The transverse-field Ising model on a 10-site fragment of the face-centred cubic lattice, at Γ = 4

With Pauli matrices on 10 sites, H = C − Γ Σ Xᵢ and C = Σ J ZᵢZⱼ over 17 bonds:
J = 2 on 4–5, 5–9, 7–8, 8–10
J = 1 on 3–7, 3–8, 4–8, 4–9, 6–7, 8–9
J = −1 on 1–3, 2–3, 2–6, 2–7, 2–8, 3–4, 3–9
Bound the lowest energy E₀.

Bounds are rounded outwards (lower ones down, upper ones up), and the values g(b) are rounded down before they are summed. Errors come from the printed bounds.

C is least, −13, in 6 configurations, such as {2,5,6,8} down, which frustrates 2–3, 2–7, 3–7, 4–9. So −13 − 10×4 = −53 ≤ E₀ ≤ −40, the energy with every X = 1. Give each site half of its bonds' energy, of size at most ½Σ|J|. Xᵢ anticommutes with that, so E₀ ≥ −√(4² + 0.5²) − 2×√(4² + 1²) − 2×√(4² + 2²) − 3×√(4² + 2.5²) − √(4² + 3²) − √(4² + 4²) ≥ −46.030.

No off-diagonal element is positive, so E₀ ≥ min Hψ/ψ over configurations, for any ψ > 0 (Barta). Take ψ = r^(C/2) with r = 0.893. If flipping site i raises C by 2bᵢ, then Hψ/ψ = Σ g(bᵢ) with g(b) = −b/2 − 4×0.893ᵇ, which is at least −5.618 at b = 8, −5.029 at 6, −4.772 at 5, −4.544 at 4, −4.349 at 3, −4.19 at 2, −4.072 at 1, −4 at 0, −3.98 at −1, −4.016 at −2, −4.118 at −3, −4.291 at −4, −4.544 at −5, −4.888 at −6, −5.892 at −8. The worst configuration at each value of C:
C | configurations | down spins of the worst | Hψ/ψ
−13 | 6 | {2,5,6,8} | g(8) + g(4) + 2g(3) + 3g(2) + 2g(1) + g(0) ≥ −43.574
−11 | 16 | {1,2,5,6,8} | g(8) + g(4) + 2g(3) + 2g(2) + g(1) + 2g(0) + g(−1) ≥ −43.292
−9 | 26 | {2,5,8} | g(8) + g(4) + 2g(3) + 2g(2) + g(1) + g(−1) + 2g(−2) ≥ −43.324
−7 | 64 | {1,2,5,8} | g(8) + g(4) + 2g(3) + g(2) + g(0) + 2g(−1) + 2g(−2) ≥ −43.042
−5 | 126 | {2,6,8} | g(8) + 3g(2) + 2g(1) + g(0) + 2g(−1) + g(−4) ≥ −42.583
−3 | 156 | {1,2,3,6,8} | g(6) + g(3) + 3g(2) + g(1) + g(0) + 2g(−3) + g(−4) ≥ −42.547
−1 | 162 | {5} | 2g(4) + g(2) + 3g(1) + g(0) + g(−2) + g(−3) + g(−6) ≥ −42.516
1 | 148 | {1,5} | 2g(4) + 2g(1) + 2g(0) + g(−1) + g(−2) + g(−3) + g(−6) ≥ −42.234
3 | 98 | {2,5,6} | g(4) + g(2) + 3g(1) + g(0) + 2g(−2) + g(−3) + g(−8) ≥ −42.992
5 | 72 | {1,2,5,6} | g(4) + g(2) + 2g(1) + g(−1) + 3g(−2) + g(−3) + g(−8) ≥ −42.916
7 | 62 | {2,5} | g(4) + 3g(1) + g(0) + 2g(−2) + g(−4) + g(−5) + g(−8) ≥ −43.519
9 | 40 | {1,2,5} | g(4) + 2g(1) + g(−1) + 3g(−2) + g(−4) + g(−5) + g(−8) ≥ −43.443
11 | 26 | {2,6} | g(2) + g(1) + g(0) + 2g(−2) + 3g(−3) + g(−4) + g(−8) ≥ −42.831
13 | 12 | {1,2,6} | g(2) + g(−1) + 3g(−2) + 3g(−3) + g(−4) + g(−8) ≥ −42.755
15 | 6 | {2} | g(1) + g(0) + 2g(−2) + 2g(−3) + 2g(−4) + g(−5) + g(−8) ≥ −43.358
17 | 4 | {1,2} | g(−1) + 3g(−2) + 2g(−3) + 2g(−4) + g(−5) + g(−8) ≥ −43.282
So Barta's bound is E₀ ≥ −43.574.

The eigenvector certifies −41.64488 ≤ E₀ ≤ −41.64487. It has mean X ≈ 0.96, and weight ≈ 0.030 on the 6 minima of C. Optimized Barta and Rayleigh bounds, with sizes counted after symmetry, and errors from that upper end relative to the 1.64487 that it gains below −40:
  log ψ ∝ C (1 parameter): −43.554 (116%) and −41.613 (1.9%)
  a weight per bond (14 parameters): −42.496 (52%) and −41.627 (1.1%)
  + ZᵢZⱼ at distance 2 (28 parameters, 0.2 s): −41.868 (14%) and −41.64422 (0.040%)
  + all ZᵢZⱼ (37 parameters, 0.1 s): −41.787 (8.6%) and −41.64462 (0.015%)
  + any function of each bᵢ (54 parameters, 0.4 s): −41.676 (1.9%) and −41.64485 (<0.01%)
Minimizing ⟨H⟩ subject only to ⟨O†O⟩ ≥ 0 needs no enumeration. It gives −41.698 (3.2%; 120 moments) with O spanned by 1 and single Paulis, −41.698 (3.2%; 270 moments) with bond ZZ too and −41.64536 (0.030%; 1523 moments, 2 s) with all bond strings.

The two simple lower bounds at other fields, each retuned, with wC shared out among the sites and the rest bounded by C's minimum:
Γ | w | anticommutation ≥ | r | Barta ≥ | E₀ ≤
0.25 | 0.1 | −15.06 | 0.61 | −14.00 | −13.47
1 | 0.35 | −21.19 | 0.745 | −18.39 | −16.35
3 | 1 | −37.54 | 0.866 | −34.48 | −32.16
10 | 1 | −102.65 | 0.9525 | −101.56 | −100.68